Particular solutions in a convex pentagon

The vertices are A(2, 0), B(7, 1), C(3, 5), D(1, 5) and E(0, 1), anticlockwise. Enclose the lowest eigenvalues of the continuum −∇² with hard walls.

Bounds are rounded outwards (lower ones down, upper ones up), and the relative error ε is rounded up.

In polar coordinates about a corner, with θ = 0 on the next side and continuous across the polygon, write [ν] = J_ν(0.983r) sin νθ. If ν is a multiple of 180°/angle, this vanishes on both adjacent sides. The sum u of the terms below solves −∇²u = 0.983²u exactly, and is fitted to be small on the walls. Every fit starts from an accurate finite-element estimate of the level.

corner | angle | terms | r, θ at (2.5, 2.5) | value there
A | 142.13° | 1.53[1.266] − 0.69[2.533] − 1.59[3.799] − 0.38[5.066] | 2.550, 67.4° | 0.9186
B | 56.31° | −1.57[3.197] | 4.743, 26.6° | −0.6577
C | 135° | 1.3[4/3] − 1.94[8/3] − 2.71[4] | 2.550, 78.7° | 1.0898
D | 104.04° | −0.6[1.730] − 1.9[3.460] | 2.915, 45.0° | −0.4474
E | 102.53° | 0.28[1.756] + 0.59[3.511] | 2.915, 57.5° | 0.0970

side | u at its midpoint, corner by corner | proved bound on its size along the side
AB | −0.383 + 0.140 + 0.248 = 0.005 | 0.021
BC | −0.7196 + 0.7119 − 0.0022 = −0.0099 | 0.017
CD | 0.2094 − 0.0523 − 0.1486 = 0.0085 | 0.014
DE | 0.468 + 0.030 − 0.518 = −0.020 | 0.021
EA | −0.1141 + 0.7356 − 0.6152 = 0.0063 | 0.0091

On the disc of radius 2.05 about (2.5, 2.5), the angular mean of u is 1.000 J₀(0.983r), whose square integrates to 1.000²π×2.05²(J₀² + J₁²), with J₀ = 0.215 and J₁ = 0.576 at the rim. So ‖u‖ ≥ 2.23. Then ε = (wall maximum)√area/‖u‖ ≤ 0.021√21.5/2.23 ≤ 0.044, and Moler–Payne puts a level between 0.983²/(1 ± ε), in [0.925, 1.011]. It is λ₁, since finite elements prove λ₂ ≥ 2.15. Longer sums, with the wavenumber refitted, give:

terms | relative error ε | lower | upper | time
16 | 0.011 | 0.955 | 0.977 | 0.2 s
24 | 0.0015 | 0.9644 | 0.9674 | 0.3 s
32 | 0.00028 | 0.96565 | 0.96620 | 0.3 s
40 | 8.4×10⁻⁶ | 0.965912 | 0.965930 | 0.4 s
48 | 6.5×10⁻⁷ | 0.9659202 | 0.9659216 | 0.5 s

With one corner left out and all 32 terms placed at the others, ε is 0.020 without A (ν = 1.266), 0.015 without C (ν = 4/3), 0.0036 without D (ν = 1.730), 0.0028 without E (ν = 1.756) and 0.00046 without B (ν = 3.197).

Higher levels are enclosed in the same way, and numbered by finite-element bounds on their neighbours.

level | the one before ≤ | the next ≥ | ε, 48 terms | enclosure
2 | 0.966 | 2.48 | 2.0×10⁻⁶ | 2.1728482 to 2.1728570
3 | 2.18 | 3.73 | 8.5×10⁻⁷ | 2.5129711 to 2.5129755
4 | 2.52 | 4.26 | 3.7×10⁻⁶ | 3.786210 to 3.786239